Raising a lower bound with many small moment matrices: 3 electrons in 4 orbitals of BeN at 2.10 Å

BeN, with its nuclei 2.10 Å apart along z. We keep 3 electrons in 4 localized ROHF/cc-pVDZ orbitals of the doublet, and freeze the other 8. Filled in the mean field: 1 = σ(Be–N). Half filled: 2 = p(N). Empty: 3 = p(Be), 4 = σ*(Be–N).

Let a_p and b_p remove an up and a down electron from orbital p, and E_pq = a_p†a_q + b_p†b_q. Then H = Σ h_pq E_pq + ½ Σ (pq|rs) (E_pq E_rs − δ_qr E_ps) is defined by these rounded integrals, with h_pq = h_qp and (pq|rs) = (qp|rs) = (rs|pq). Any others are set to zero. That can drop small repulsion integrals, apart from their mean field, which we add to h. With that and the rounding, this H is only a model of the active space. Energies are in millihartree.
h11 = −1021, h22 = −1088, h33 = −739, h44 = −987, h14 = 140, h23 = 6
(11|11) = 353, (11|22) = 308, (11|33) = 333, (11|44) = 337, (22|22) = 673, (22|33) = 236, (22|44) = 576, (33|33) = 363, (33|44) = 259, (44|44) = 612
(12|12) = 10, (13|13) = 60, (14|14) = 87, (23|23) = 16, (24|24) = 30, (34|34) = 17
(11|14) = 2, (11|23) = 3, (22|14) = −149, (22|23) = −72, (33|14) = 42, (33|23) = 15, (44|14) = −151, (44|23) = −54
(12|13) = 11, (12|24) = −14, (12|34) = 8, (13|24) = 3, (13|34) = 30, (14|23) = 29, (24|34) = −4

E₀ is the lowest energy of this finite-basis H for 3 electrons with total spin 1/2. ⟨H⟩ is linear in the moments γ_pq = ⟨E_pq⟩ and Γ(pq|rs) = ⟨E_pq E_rs⟩ − δ_qr γ_ps, the spin-free one- and two-electron reduced density matrices (RDMs). As H is real, we can take the state to be real, with γ_pq = γ_qp and Γ(pq|rs) = Γ(rs|pq) = Γ(qp|sr). Minimizing ⟨H⟩ over all values of the moments that meet a chosen set of necessary conditions is a semidefinite program, and gives a lower bound (the variational 2-RDM method, or bootstrap).

Our operators are the excitations E_pq, the triplet excitations M_pq = √6 b_p†a_q, the singlet pairs S_pq = b_q a_p + b_p a_q, the triplet pairs T_pq = √6 a_q a_p, the hole pairs S† and T†, and c_p = √2 a_p and c†. The square roots only clear fractions. Averaging a state over all directions of its spin leaves γ and Γ unchanged, so we always do so, for trial states too. Then γ and Γ determine the averages of our operators' products. Normal ordering gives
⟨E_pq†E_rs⟩ = δ_pr γ_qs + Γ(qp|rs)
⟨M_pq†M_rs⟩ = 3δ_pr γ_qs − Γ(qp|rs) − 2Γ(qs|rp)
⟨S_pq†S_rs⟩ = Γ(pr|qs) + Γ(ps|qr)
⟨T_pq†T_rs⟩ = Γ(pr|qs) − Γ(ps|qr)
For holes, add 2δ_pq w_rs + 2δ_rs w_pq − δ_ps w_rq − δ_rq w_ps to each Γ(pq|rs), where w = δ − γ.

The N-representability conditions that we impose are:
- Sum rules, two for the number of electrons and one for the total spin: R = Σ γ_pp − 3, R_pq = Σ_r Γ(pq|rr) − 2γ_pq and V = Σ Γ(pq|qp) are zero.
- Box bounds: 0 ≤ γ_pp ≤ 2, 0 ≤ Γ(pp|qq) ≤ 4, and any other γ is within ±1 and Γ within ±2.
- ⟨A†A⟩ ≥ 0 for each single operator A above.
- The square O†O has ⟨O†O⟩ ≥ 0 for every real combination O of the operators in a chosen basis, so that their moment matrix ⟨A†B⟩ is positive semidefinite. It has a block for each type of operator, and the constant 1 counts as type E. Complete blocks give the P (S, T), Q (S†, T†) and G (E, M) conditions.

This H is small enough to diagonalize, so we do that first. To make a trial state, we take the main kets of the exact lowest state, and optimize and round their amplitudes. This trial state, which we don't normalize, gives an upper bound. In its kets, pq creates the singlet pair a_p†b_q† + a_q†b_p†, pp creates a_p†b_p†, and a lone p creates a_p†.
ψ = 50|11 2⟩ − 6|33 2⟩ − 6|44 2⟩ + 5|11 3⟩ − 5|14 3⟩ − 4|14 2⟩ − 3|24 1⟩
Its energy is U ≈ −2194.704, and its correlation energy, counted from its first ket, is 24. The orbitals hold 1.92, 0.97, 0.05 and 0.06 electrons. By the gap we mean U minus the lower bound, and by a gain or loss a rise or fall of the lower bound. We also solve with complete blocks beforehand, and use that bound and E₀ to judge our progress and decide when to stop.

We start with these operators in the basis:
Complete blocks: E, M, T, T†
The bound is then −2223.09.

Small matrices are cheaper than large ones, so instead of enlarging that basis we now choose small sets of operators of one type, and require each set's own moment matrix to be positive semidefinite. Sets may overlap. A step can start a new set, extend one, or merge two, and its cost is the number of new entries below the diagonal. At each step we look for moves that would rule out the current minimizer, and shortlist them by cheap estimates that use ψ. We try each candidate by solving again, and keep the one that gains most for its cost. Those that we show or work through are picked afterwards: the best of each sort of move, and a random sample of the others. Choices are made before rounding, and ties or very near ties are broken arbitrarily. Gains, losses and computed bounds follow from the rounded gaps, so a very small gain or loss shows as zero. Moments, matrix entries, weights and other diagnostics are each rounded from unrounded values, so they can disagree in the last digits, or show as zero when small. Numbers are computed in floating point unless they are called proved. Proved bounds are rounded outwards, and the windows between them come from the printed numbers, as do percentages. By the minimizer we mean the optimal moments, taken near their analytic centre if they aren't unique.

The dual solution is a certificate: it writes ⟨H⟩ as the bound plus nonnegative terms, such as weighted squares. A term's slack is its value in ψ, so the slacks add up to the gap and show where the bound, or ψ, falls short. In a tight certificate, an operator's square can therefore have a large weight only if the operator nearly annihilates ψ. A certificate's split into squares isn't unique, so squares that we quote in different places can come from different splits.

Step 1. The gap is 28.39. We try 13 candidates, and show 6.
Slack in each block or other part of the certificate, leaving out any that rounds to zero: single operators 0.2, E 22.6, M 5.2, T 0.4.
Terms with most slack, taking at most one from each block: the square of E33 + 0.74 E11 + 0.71 E14 − 1.39 + … with weight 227 has 11; the square of M14 + 0.32 M23 − 0.24 M41 + 0.14 M44 + … with weight 21 has 3.0.
The off-diagonal moments that lower the minimizer's energy most, relative to ψ, are Γ(14|14) = −0.46 (−0.22 in ψ; coefficient 87 in ⟨H⟩, counting every term with this moment), Γ(14|44) = 0.06 (0.01 in ψ; coefficient −302 in ⟨H⟩), Γ(13|13) = −0.44 (−0.22 in ψ; coefficient 60 in ⟨H⟩) and Γ(22|23) = 0.07 (0.00 in ψ; coefficient −144 in ⟨H⟩).
candidate | a violated O | ⟨O†O⟩ | in ψ | cost | gain
start {S11, S33} | S33 + 0.2 S11 | −0.19 | 0.025 | 1 | 3.29
start {S14, S22} | S22 + 0.5 S14 | −0.018 | 0.012 | 1 | 0.12
start {S14, S33} | S33 − 0.7 S14 | −0.015 | 0.045 | 1 | 0.02
start {S22, S33, S44} | S22 + 0.7 S44 + 0.6 S33 | −1.3 | 0.09 | 3 | 4.99
start {S22, S44} | S22 + 0.9 S44 | −1.0 | 0.04 | 1 | 4.43
start {S11†, S22†, S33†} | S11† + 0.9 S22† + 0.3 S33† | −0.36 | 0.27 | 3 | 0.28
We start {S22, S44}.

Step 2. The gap is 23.96. We try 18 candidates, and show 7.
The minimizer has Γ(12|12) = −0.189 (0.00 in ψ; coefficient 10 in ⟨H⟩), Γ(11|11) = 1.72 (1.89 in ψ), γ11 = 1.765, γ22 = 0.950 and Γ(22|22) = 0.00. For O = S22† + 0.8 S11†,
⟨O†O⟩ = [4 − 4γ22 + 2Γ(22|22)] + 0.64[4 − 4γ11 + 2Γ(11|11)] + 3.2Γ(12|12) = 0.200 + 0.243 − 0.605 = −0.162, against 0.18 in ψ.
candidate | a violated O | ⟨O†O⟩ | in ψ | cost | gain
add S11 to {S22, S44} | S44 + 0.2 S11 | −0.16 | 0.025 | 2 | 2.37
add S33 to {S22, S44} | S22 + S33 | −0.77 | 0.054 | 2 | 0.56
start {S11, S22} | S22 + 0.1 S11 | −0.040 | 0.038 | 1 | 0.51
start {S11, S33} | S33 + 0.2 S11 | −0.19 | 0.025 | 1 | 2.50
start {S11, S44} | S44 + 0.2 S11 | −0.16 | 0.025 | 1 | 1.78
start {S14, S22} | S22 − 0.7 S14 | −0.055 | 0.023 | 1 | 0.10
start {S11†, S22†} | S22† + 0.8 S11† | −0.16 | 0.18 | 1 | 0.10
We start {S11, S33}.

Step 3. The gap is 21.46. We try 18 candidates, and show 6.
The minimizer has Γ(14|14) = −0.35 (−0.22 in ψ; coefficient 87 in ⟨H⟩), Γ(13|13) = −0.36 (−0.22 in ψ; coefficient 60 in ⟨H⟩), Γ(34|34) = −0.006 (0.027 in ψ; coefficient 17 in ⟨H⟩), Γ(11|11) = 1.74, Γ(33|33) = 0.08 and Γ(44|44) = 0.01. For O = S44 + 0.7 S33 + 0.3 S11,
⟨O†O⟩ = 2Γ(44|44) + 0.98Γ(33|33) + 0.18Γ(11|11) + 2.8Γ(34|34) + 1.2Γ(14|14) + 0.84Γ(13|13) = 0.02 + 0.08 + 0.31 − 0.02 − 0.42 − 0.30 = −0.33, against 0.038 in ψ.
candidate | a violated O | ⟨O†O⟩ | in ψ | cost | gain
merge {S22, S44} and {S11, S33} | S22 + S33 + 0.2 S11 | −0.68 | 0.025 | 4 | 3.20
add S14 to {S22, S44} | S44 − 0.7 S14 | −0.087 | 0.045 | 2 | 1.67
add S23 to {S22, S44} | S22 − 0.7 S23 | −0.089 | 0.0066 | 2 | 0.62
add S44 to {S11, S33} | S44 + 0.7 S33 + 0.3 S11 | −0.33 | 0.038 | 2 | 2.58
start {S11, S44} | S44 + 0.2 S11 | −0.12 | 0.025 | 1 | 1.27
start {S13, S34} | S13 + 0.7 S34 | −0.061 | 0.010 | 1 | 1.23
We add S44 to {S11, S33}.

Step 4. The gap is 18.88. We try 19 candidates, and show 8.
Terms with most slack: the square of E33 + 0.83 E11 + 0.78 E14 − 1.6 + … with weight 190 has 8.1.
candidate | a violated O | ⟨O†O⟩ | in ψ | cost | gain
merge {S22, S44} and {S11, S33, S44} | S22 + S33 + 0.2 S11 | −0.34 | 0.025 | 2 | 0.62
add S14 to {S22, S44} | S44 − 0.9 S14 | −0.10 | 0.051 | 2 | 1.25
add S23 to {S22, S44} | S22 − 0.7 S23 | −0.11 | 0.007 | 2 | 0.80
add S33 to {S22, S44} | S22 + 0.7 S33 | −0.12 | 0.026 | 2 | 0.08
add S22 to {S11, S33, S44} | S22 + S33 + 0.2 S11 | −0.34 | 0.025 | 3 | 0.62
start {S13, S24} | S13 − S24 | −0.13 | 0.004 | 1 | 1.45
start {S13, S34} | S13 + 0.7 S34 | −0.072 | 0.010 | 1 | 2.14
start {S14, S44} | S44 − 0.9 S14 | −0.10 | 0.051 | 1 | 0.91
We start {S13, S34}.

Step 5. The gap is 16.74. We try 18 candidates, and show 5.
Slack by part: single operators 0.9, E 9.3, M 3.5, S 1.8, T 1.2.
The minimizer has Γ(24|42) = −0.088 (−0.02 in ψ; coefficient 30 in ⟨H⟩), Γ(14|32) = 0.049 (0.01 in ψ; coefficient 58 in ⟨H⟩), Γ(13|31) = −0.06 (−0.02 in ψ; coefficient 60 in ⟨H⟩), Γ(11|33) = 0.08, Γ(12|34) = 0.007 and Γ(22|44) = 0.088. For O = S24 − 0.8 S13,
⟨O†O⟩ = [Γ(22|44) + Γ(24|42)] + 0.64[Γ(11|33) + Γ(13|31)] − 1.6[Γ(12|34) + Γ(14|32)] = 0.000 + 0.013 − 0.090 = −0.077, against 0.0030 in ψ.
candidate | a violated O | ⟨O†O⟩ | in ψ | cost | gain
merge {S22, S44} and {S11, S33, S44} | S22 + S33 + 0.2 S11 | −0.19 | 0.025 | 2 | 0.49
add S11 to {S22, S44} | S22 + S44 + 0.2 S11 | −0.10 | 0.025 | 2 | 0.43
add S23 to {S22, S44} | S22 − 0.8 S23 | −0.12 | 0.009 | 2 | 0.58
add S24 to {S13, S34} | S24 − 0.8 S13 | −0.077 | 0.0030 | 2 | 1.79
start {S13, S24} | S24 − 0.8 S13 | −0.077 | 0.0030 | 1 | 1.24
We start {S13, S24}.

Step 6. The gap is 15.50. We try 18 candidates, and show 6.
The minimizer has Γ(14|44) = 0.083 (0.01 in ψ; coefficient −302 in ⟨H⟩), Γ(11|44) = 0.04, Γ(14|41) = 0.04 and Γ(44|44) = 0.05. For O = S14 − 0.9 S44,
⟨O†O⟩ = [Γ(11|44) + Γ(14|41)] + 1.62Γ(44|44) − 3.6Γ(14|44) = 0.080 + 0.081 − 0.299 = −0.138, against 0.050 in ψ.
candidate | a violated O | ⟨O†O⟩ | in ψ | cost | gain
merge {S13, S34} and {S13, S24} | S24 − 0.5 S34 | −0.024 | 0.021 | 1 | 0.55
add S14 to {S22, S44} | S14 − 0.9 S44 | −0.14 | 0.050 | 2 | 1.83
add S33 to {S22, S44} | S22 + 0.8 S33 | −0.20 | 0.034 | 2 | 0.09
add S14 to {S11, S33, S44} | S14 − 0.9 S44 | −0.14 | 0.050 | 3 | 2.37
start {S14, S44} | S14 − 0.9 S44 | −0.14 | 0.050 | 1 | 0.73
start {S22, S33} | S22 + 0.8 S33 | −0.20 | 0.034 | 1 | 0.09
We add S14 to {S22, S44}.

Step 7. The gap is 13.67. We try 18 candidates, and show 5.
The minimizer has Γ(14|14) = −0.306 (−0.22 in ψ; coefficient 87 in ⟨H⟩), Γ(24|34) = −0.016 (0.000 in ψ; coefficient −8 in ⟨H⟩), Γ(12|13) = −0.054 (0.01 in ψ; coefficient 22 in ⟨H⟩), Γ(11|11) = 1.72, Γ(22|33) = 0.03, Γ(23|32) = 0.03 and Γ(44|44) = 0.055. For O = S44 + 0.6 S23 + 0.2 S11,
⟨O†O⟩ = 2Γ(44|44) + 0.36[Γ(22|33) + Γ(23|32)] + 0.08Γ(11|11) + 2.4Γ(24|34) + 0.8Γ(14|14) + 0.48Γ(12|13) = 0.110 + 0.022 + 0.138 − 0.038 − 0.245 − 0.026 = −0.039, against 0.036 in ψ.
candidate | a violated O | ⟨O†O⟩ | in ψ | cost | gain
merge {S13, S34} and {S13, S24} | S24 − 0.5 S34 | −0.017 | 0.021 | 1 | 0.40
add S23 to {S11, S33, S44} | S44 + 0.6 S23 + 0.2 S11 | −0.039 | 0.036 | 3 | 0.30
add S33 to {S14, S22, S44} | S22 + 0.7 S33 | −0.13 | 0.026 | 3 | 1.36
start {S12, S24} | S24 − 0.1 S12 | −0.016 | 0.014 | 1 | 0.20
start {S11†, S22†} | S11† + S22† | −0.073 | 0.22 | 1 | 0.01
We add S33 to {S14, S22, S44}.

Step 8. The gap is 12.31. We try 17 candidates, and show 6.
candidate | a violated O | ⟨O†O⟩ | in ψ | cost | gain
merge {S13, S34} and {S13, S24} | S24 − 0.7 S34 | −0.049 | 0.025 | 1 | 0.62
add S14 to {S11, S33, S44} | S44 − 0.5 S14 + 0.13 S11 | −0.0032 | 0.019 | 3 | 0.01
add S23 to {S11, S33, S44} | S33 + 0.8 S23 + 0.2 S11 | −0.070 | 0.041 | 3 | 0.41
add S24 to {S13, S34} | S24 − 0.7 S34 | −0.049 | 0.025 | 2 | 0.62
add S34 to {S13, S24} | S24 − 0.7 S34 | −0.049 | 0.025 | 2 | 0.62
start {S12, S24, S34} | S24 − S34 − 0.3 S12 | −0.18 | 0.030 | 3 | 0.83
We merge {S13, S34} and {S13, S24}.

Step 9. The gap is 11.69. We try 13 candidates, and show 5.
Off the diagonal, the energy is lowered most by Γ(14|44) = 0.041 (0.011 in ψ; coefficient −302 in ⟨H⟩), Γ(14|14) = −0.30 (−0.22 in ψ; coefficient 87 in ⟨H⟩) and Γ(14|23) = −0.24 (−0.19 in ψ; coefficient 58 in ⟨H⟩).
candidate | a violated O | ⟨O†O⟩ | in ψ | cost | gain
merge {S11, S33, S44} and {S14, S22, S33, S44} | S22 + S33 + 0.2 S11 + 0.2 S14 | −0.052 | 0.018 | 2 | 0.20
add S14 to {S11, S33, S44} | S44 − 0.5 S14 + 0.13 S11 | −0.0066 | 0.019 | 3 | 0.03
add S11 to {S14, S22, S33, S44} | S22 + S33 + 0.2 S11 | −0.044 | 0.025 | 4 | 0.20
add S12 to {S13, S24, S34} | S24 − S34 − 0.3 S12 | −0.071 | 0.030 | 3 | 0.31
start {S12, S24} | S24 − 0.1 S12 | −0.013 | 0.014 | 1 | 0.27
We start {S12, S24}.

We stop here, because the gap meets our target of 11.48. We did try 14 more candidates, which would have gained up to 0.25, but we leave them out. We end with 4 sets and 13 entries, for which the bound is −2206.12 and the gap is 11.42:
set | loss if removed
S11, S33, S44 | 9.59
S14, S22, S33, S44 | 8.06
S13, S24, S34 | 4.40
S12, S24 | 0.27
Merging all the sets of each type would take 36 entries and leave a gap of 11.00.

Completing every block, which gives all of P, Q and G, would leave a gap of 9.97. Adding the T1 and T2 conditions as well, ⟨O†O + OO†⟩ ≥ 0 for every cubic O, would leave 2.585.

For a proof in whole numbers, we take the conditions that we chose, and leave out operators or split blocks wherever that loses little. We then search for whole numbers near their sum-of-squares certificate for 20⟨H⟩, by lattice reduction and simulated annealing, having found nothing good enough for 2⟨H⟩, 4⟨H⟩ or 10⟨H⟩. Each Gram matrix Z below is given by its lower triangle. It is positive semidefinite, since in Gaussian elimination no pivot is negative, and a zero pivot has only zeros beside it, and so Σ Z_AB ⟨A†B⟩ ≥ 0.

1: 13879
E11: −7122 3655
E33: −6475 3326 3136
E14: −4786 2463 2433 2025
E44: −3336 1708 1431 926 943
E23: −2955 1520 1504 1247 571 776
E41: −1172 603 594 492 229 304 120
E32: −418 216 239 228 51 140 55 32
Pivots: 13879, 0.35, 83, 21, 3.1, 5.4, 0.30, 0.46

E12: 655
E13: 203 404
E43: 179 −134 218
E34: 172 193 −96 182
E24: 28 77 −56 66 36
E42: −148 −33 −57 −24 0 36
E31: 68 85 −23 51 18 −12 20
E21: 73 62 −2 35 11 −15 15 13
Pivots: 655, 341, 64, 13, 9.3, 0.69, 0.32, 0.29

M13: 127
M12: 74 50
M31: −25 −15 5
M42: −25 −15 5 5
M21: −15 −9 3 3 2
Pivots: 127, 6.9, 0.05, 0, 0.20

M14: 265
M44: 137 76
M41: −32 −16 4
M22: 16 8 −2 1
M32: −16 −8 2 −1 1
Pivots: 265, 5.2, 0.08, 0, 0

S33: 886
S44: 517 373
S11: 220 141 57
Pivots: 886, 71, 0.14

S44: 627
S33: −384 289
S22: 150 10 276
S14: −393 215 −142 264
Pivots: 627, 54, 47, 5.4

S13: 1641
S34: 761 364
S24: −385 −186 303
Pivots: 1641, 11, 208

S24: 1008
S12: −50 3
Pivots: 1008, 0.52

T24: 346
T13: 335 333
T34: −81 −78 24
T12: −80 −79 18 19
Pivots: 346, 8.7, 5.0, 0.14

Single squares, with |O|² = O†O: 87|T23|²
Sum rules: −10092 R − 39 R11 − 6052 R14 + 6281 R22 − 2886 R23 − 1671 R33 + 3595 R44 − 200 V
Subtract the averages of all these from 20⟨H⟩. For example, these coefficients of 20⟨H⟩ split as follows:
γ14: 5600 = −6408 (E) − 96 (M) + 12104 (sum rules)
Γ(12|21): 200 = 668 (E) − 52 (M) + 3 (S) − 19 (T) − 400 (sum rules)
Γ(12|24): −560 = −274 (E) − 26 (M) − 100 (S) − 160 (T)
Γ(13|13): 1200 = 170 (E) + 150 (M) + 880 (S)
Γ(14|14): 1740 = 984 (E) + 192 (M) + 564 (S)
Γ(14|22): −5960 = 32 (M) − 100 (S) + 160 (T) − 6052 (sum rules)
Γ(14|23): 1160 = 1064 (E) + 132 (M) − 36 (T)
Γ(14|44): −6040 = 2310 (E) − 726 (M) − 1572 (S) − 6052 (sum rules)
The remainder is −44155 − 3γ11 + 5γ33 + 5γ44 + 8Γ(11|33) + 42Γ(11|44) + 100Γ(22|22) + 25Γ(22|33) + 13Γ(22|44) + 15Γ(33|33) + 6Γ(33|44) + 10Γ(44|44), which by the box bounds is at least −44161.
So E₀ ≥ −44161/20. The computed bound was −2206.12, so this shorter proof gives up 1.93.

With the trial state, we have proved −2208.05 ≤ E₀ ≤ −2194.70, a window of 13.35, or 56% of ψ's correlation energy. Our earlier diagonalization gave E₀ ≈ −2196.05, so the lower bound is off by 12.00 and the upper by 1.35.